The low levels of HeH₇⁸⁺ as a heptagonal pyramid

Nuclei 1–7 (charge 1) are at height z = 0, 2.3 from the z axis, at azimuths 0°, 360/7°, …, 2160/7°; nucleus 8 (charge 2) is at (0,0,1.6). They are held fixed. An electron in ℝ³, at distances r₁, …, r₈ from them, has H = −½Δ − 1/r₁ − … − 1/r₇ − 2/r₈ in atomic units. Which levels lie below −2.3762, and in what order?

Bounds are rounded outwards (lower ones down, upper ones up). Gaps come from the printed bounds.

The point group C₇v makes the sites within {1–7} equivalent. Its 5 symmetry sectors are named here by a function that belongs to each, about the centroid, (s) being the invariant one and φ the azimuth; (x,y), (xy) and (cos 3φ) are 2-fold. The second level of (s) is called 2(s). One s orbital on each of the 8 sites spans 2×(s), (x,y), (xy) and (cos 3φ), and the 24 p orbitals span 3×(s), 4×(x,y), 3×(xy), 3×(cos 3φ) and (sin 7φ).

The table gives the distances Rᵢⱼ and, from their unrounded values, the potential of the other charges Zⱼ and ⟨H⟩ (rounded up) in each nucleus's own 1s orbital.
site | to 1 | to 2 | to 3 | to 4 | to 5 | to 6 | to 7 | to 8 | Σ Zⱼ/Rᵢⱼ | 1s energy
1 | 0 | 1.996 | 3.60 | 4.48 | 4.48 | 3.60 | 1.996 | 2.80 | 2.72 | −3.15
8 | 2.80 | 2.80 | 2.80 | 2.80 | 2.80 | 2.80 | 2.80 | 0 | 2.50 | −4.49

By Birman–Schwinger, the levels below −(2.18)²/2 are as many as the eigenvalues above 2.18 of Σ ZᵢPᵢₙ/n, where Zᵢ is site i's charge and Pᵢₙ projects on its shell n of Sturmians (hydrogen orbitals with exponent 2.18) in the inner product of −½Δ + 2.3762. Past shell N, replacing 1/n by 0 can only lower that count, and by 1/(N+1) only raise it. The larger count is finite once 9/(N+1) < 2.18, from N = 4 on. Interval arithmetic gives these numbers of levels in each sector, and of states in all:
N | (s) | (x,y) | (xy) | (cos 3φ) | others | states | time
2 | ≥0 | ≥0 | ≥0 | ≥0 | ≥0 | ≥0 | 10 ms
3 | ≥1 | ≥0 | ≥0 | ≥0 | ≥0 | ≥1 | 20 ms
4 | 2–7 | 1–5 | 0–3 | 0–2 | 0 | 4–27 | 60 ms
6 | 3–5 | 1–2 | 1 | 0–1 | 0 | 7–13 | 0.1 s
8 | 4 | 2 | 1 | 0–1 | 0 | 10–12 | 0.3 s
12 | 4 | 2 | 1 | 1 | 0 | 12 | 4.2 s
So exactly 12 states, not counting spin, lie below −2.3762.

Moving the exponent from 2.18 until a count changes encloses each level E.
level | N=4 (0.3 s) | N=8 (0.8 s) | N=13 (7.7 s) | functions | last gap/(−E)
1(s) | [−5.80, −3.41] | [−4.67, −4.38] | [−4.569, −4.496] | 567 | 2%
2(s) | [−3.98, −2.54] | [−3.608, −3.511] | [−3.578, −3.552] | 567 | 0.7%
3(s) | [−3.32, −1.89] | [−2.772, −2.728] | [−2.7604, −2.7538] | 567 | 0.2%
4(s) | [−3.03, −1.53] | [−2.56, −2.43] | [−2.506, −2.482] | 567 | 1%
1(x,y) | [−3.82, −2.51] | [−3.432, −3.382] | [−3.4181, −3.4086] | 940 | 0.3%
2(x,y) | [−3.09, −1.51] | [−2.601, −2.548] | [−2.5884, −2.5812] | 940 | 0.3%
1(xy) | [−3.60, −1.81] | [−2.984, −2.890] | [−2.960, −2.943] | 932 | 0.6%
1(cos 3φ) | [−3.44, −1.14] | [−2.52, −2.32] | [−2.470, −2.443] | 928 | 1%
Of 21 pairs of levels in different sectors, these columns order 1, 19 and 21. N = 13 proves 1(s) < 2(s) < 1(x,y) < 1(xy) < 3(s) < 2(x,y) < 4(s) < 1(cos 3φ).

The first excitation, to 2(s), costs between 0.918 and 1.02.

With all lengths times 0.5, N = 13 gives 1(s) in [−7.309, −7.296], 2(s) in [−5.407, −5.387], 1(x,y) in [−5.5607, −5.5551], 1(xy) in [−4.1305, −4.1227], 3(s) in [−4.0419, −4.0368], 2(x,y) in [−3.5071, −3.5053], 4(s) in [−3.4420, −3.4389] and 1(cos 3φ) in [−2.7618, −2.7533]. So on the way 2(s) crosses 1(x,y).